A particle in a wavy disc with the harmonics 3 and 4

A hard wall follows (1.5ρ cos t, ρ sin t), with ρ = 1 + 0.15 cos 3t − 0.05 cos 4t. Bound the lowest eigenvalue λ of the continuum −∇² inside.

Bounds, including those on the sums u and v, are rounded outwards (lower ones down, upper ones up). Percentages come from the printed bounds.

The area is 1.51875π, so Faber–Krahn gives λ ≥ 3.807. In polar coordinates, these two sums solve −∇²ψ = k²ψ exactly, for k = 2.03 and 2.18:

u = J₀(2.03r) − 0.25 J₁(2.03r) cos θ + 0.67 J₂(2.03r) cos 2θ + 0.68 J₃(2.03r) cos 3θ − 0.88 J₄(2.03r) cos 4θ
v = J₀(2.18r) − 0.12 J₁(2.18r) cos θ + 0.57 J₂(2.18r) cos 2θ + 0.69 J₃(2.18r) cos 3θ − 0.6 J₄(2.18r) cos 4θ

Along the part of the wall that symmetry doesn't repeat, with each term rounded to four decimals and left out if that gives zero:

t | r, θ | u on the wall | v on the wall
0° | 1.650, 0.0° | −0.3547 − 0.0501 + 0.3178 + 0.2490 − 0.1598 = 0.0022 | −0.3915 − 0.0116 + 0.2538 + 0.2749 − 0.1316 = −0.0060
15° | 1.591, 10.1° | −0.3279 − 0.0613 + 0.3031 + 0.2041 − 0.1098 = 0.0082 | −0.3756 − 0.0178 + 0.2473 + 0.2278 − 0.0911 = −0.0094
30° | 1.427, 21.1° | −0.2229 − 0.0879 + 0.2401 + 0.0892 − 0.0105 = 0.0080 | −0.2951 − 0.0333 + 0.2056 + 0.1023 − 0.0089 = −0.0294
45° | 1.203, 33.7° | −0.0195 − 0.1062 + 0.1128 − 0.0269 + 0.0423 = 0.0025 | −0.1076 − 0.0464 + 0.1012 − 0.0317 + 0.0365 = −0.0480
60° | 1.002, 49.1° | 0.2038 − 0.0940 − 0.0345 − 0.0770 + 0.0305 = 0.0288 | 0.1185 − 0.0438 − 0.0319 − 0.0928 + 0.0268 = −0.0232
75° | 0.905, 68.1° | 0.3189 − 0.0542 − 0.1523 − 0.0644 − 0.0009 = 0.0471 | 0.2401 − 0.0259 − 0.1426 − 0.0783 − 0.0008 = −0.0075
90° | 0.950, 90.0° | 0.2653 − 0.2255 − 0.0262 = 0.0136 | 0.1831 − 0.2100 − 0.0231 = −0.0500
105° | 1.125, 111.9° | 0.0639 + 0.0506 − 0.1988 + 0.1098 − 0.0020 = 0.0235 | −0.0250 + 0.0227 − 0.1807 + 0.1308 − 0.0018 = −0.0540
120° | 1.346, 130.9° | −0.1567 + 0.0706 − 0.0452 + 0.1489 + 0.0833 = 0.1009 | −0.2371 + 0.0285 − 0.0395 + 0.1727 + 0.0711 = −0.0043
135° | 1.474, 146.3° | −0.2572 + 0.0712 + 0.1252 + 0.0402 + 0.0811 = 0.0605 | −0.3235 + 0.0256 + 0.1059 + 0.0457 + 0.0682 = −0.0781
150° | 1.427, 158.9° | −0.2229 + 0.0879 + 0.2401 − 0.0892 − 0.0105 = 0.0054 | −0.2951 + 0.0333 + 0.2056 − 0.1023 − 0.0089 = −0.1674
165° | 1.279, 169.9° | −0.0950 + 0.1161 + 0.2882 − 0.1376 − 0.0559 = 0.1158 | −0.1801 + 0.0489 + 0.2550 − 0.1610 − 0.0480 = −0.0852
180° | 1.200, 180.0° | −0.0161 + 0.1281 + 0.2926 − 0.1392 − 0.0595 = 0.2059 | −0.1043 + 0.0560 + 0.2627 − 0.1644 − 0.0514 = −0.0014

A fine grid with a bound on the second derivative proves u ≥ 0.0016 and v ≤ −0.0014 on the whole wall. As v(0) = 1, a nodal domain of v lies inside, so λ ≤ 2.18² = 4.7524. If u were negative somewhere inside, that nodal domain would have the level 2.03², and so by Faber–Krahn an area of at least 1.403π. For r ≤ 0.35, |Jₘ(x)| ≤ (x/2)ᵐ/m! gives u ≥ J₀(0.7105) − 0.137 > 0. The remaining area 1.39625π is too small. So u is positive, and by Barta λ ≥ 2.03² = 4.1209. Linear programs for the coefficients, which must leave a margin for the gaps in the grid, give:

highest order | lower | upper | gap/upper | time
0 | 2.12 | 7.12 | 70% | 0.2 s
1 | 2.37 | 6.41 | 63% | 0.3 s
2 | 3.50 | 5.78 | 39% | 0.3 s
4 | 4.14 | 4.72 | 12% | 0.6 s
7 | 4.31 | 4.56 | 5.5% | 0.9 s
11 | 4.36 | 4.51 | 3.3% | 1.2 s
17 | 4.404 | 4.467 | 1.4% | 1.5 s

The best lower bound, 4.404, beats Faber–Krahn by 16%.